Delsarte–Yudin bounds for 126 axes on ℝP⁸ with the Yukawa repulsion exp(−3r)/r

N = 126 undirected axes in ℝ⁹ act as classical particles. Two at an angle θ have the distance r = sin θ. The energy E sums exp(−3r)/r over all 7875 pairs, and E₀ is its minimum.

Bounds are rounded outwards (lower ones down, upper ones up). Gaps come from the printed bounds.

Write exp(−3r)/r as f(t), with t = cos²θ. The zonal polynomials of ℝP⁸ are P₁ = (9t − 1)/8, P₂ = (143t² − 66t + 3)/80, P₃ = (221t³ − 195t² + 39t − 1)/64, P₄ = (969t⁴ − 1292t³ + 510t² − 60t + 1)/128, … By the addition theorem, each structure factor S_k = 1 + (1/63) Σ_pairs P_k(t) is a sum of squares. For h = Σ c_k P_k,
E = 7938 c₀ − 63 h(1) + Σ_pairs (f − h) + 63 Σ_(k≥1) c_k S_k,
so E₀ ≥ 7938 c₀ − 63 h(1) if h ≤ f and c₁, c₂, … ≥ 0.

Where should h touch f? The uniform moments are ⟨t^j⟩ = 1/9, 1/33, 5/429, … If S₁ to S_m vanished, a particle's 125 partners would have Σ t^j = 126⟨t^j⟩ − 1 = 13, 31/11, 67/143, … up to j = m. Rule m, the Gauss or Radau quadrature for these sums, puts w partners at each root t of a polynomial. As f's derivatives are nonnegative, its Hermite interpolant there is an h ≤ f. Each has c_k ≥ 0, and proves E₀ ≥ 63 Σ w f. The last column is the rule's own 1 + Σ w P_(m+1)(t), which no real configuration can make negative. All entries are calculated from the unrounded t and w.
m | polynomial | t (w) | f(t) | lower bound | S_(m+1)
1 | 125t − 13 | 0.104 (125) | 0.06174 | 486.2 | −2.6
2 | t(143t − 31) | 0 (65.03), 0.217 (59.97) | 0.04979, 0.07944 | 504.08 | 0.49
At m = 3, 1287t² − 154t − 13 has a root outside (0, 1). Rule 2 has S₄ = 1.9, S₅ = 0.31, S₆ = 1.3, S₇ = 0.96, S₈ = 0.97, and nothing negative up to k = 14, so by duality those degrees add nothing.

For an explicit h of degree 2, round the nodes to 0, 0.2, 0.2 (doubled where h is tangent). Calculated unrounded and shown to 6 decimals, f's divided differences are
order 0: 0.049787, 0.076405, 0.076405
order 1: 0.133089, 0.175888
order 2: 0.213995
h = 0.049787 + 0.133089t + 0.213995t(t − 0.2)
= 0.049787 + 0.09029t + 0.213995t²
= 0.066304 + 0.16805 P₁ + 0.119718 P₂.
Here f − h = t(t − 0.2)² f⁽³⁾(ξ)/6 ≥ 0, h(1) = 0.354072 and E₀ ≥ 504.0.

The best of 353 numerical descents has, numerically, 53 kinds of site, with t from 0 to 0.405. Its verified energy gives 504.08 ≤ E₀ ≤ 505.11. Random positions average 539.78, so the correlation energy (the amount that the upper bound saves) is 34.67. Relative to the correlation energy, the gap is 55% at degree 1 and 3.0% at 2.

Of the remaining gap of 1.03, Σ (f − h) supplies 86.6% (all shares are uncertified, and from unrounded values). Here the trial's pairs are assigned to the relaxed optimum's nearest shell in t:
r | partners, relaxed | partners, trial | share of gap
0.885 | 60.0 | 57.48 | 58.0%
1.000 | 65.0 | 67.52 | 28.6%
The S_k supply 13.4%. Forbidding P_k at degree 2 adds the last column to the relative gap. A 0 means zero within the solvers' tolerance.
k | c_k | relaxed S_k | trial S_k | share of gap | loss
1 | 0.170 | 0 | 0.00098 | 1.0% | 323%
2 | 0.125 | 0 | 0.016 | 12.4% | 52%

No slack term can exceed the gap, so a ground state has every r ≥ 0.29 (by interval bounds on the last f − h; the trial's least is 0.771) and S₁ ≤ 1.03/(63c₁) ≤ 0.097.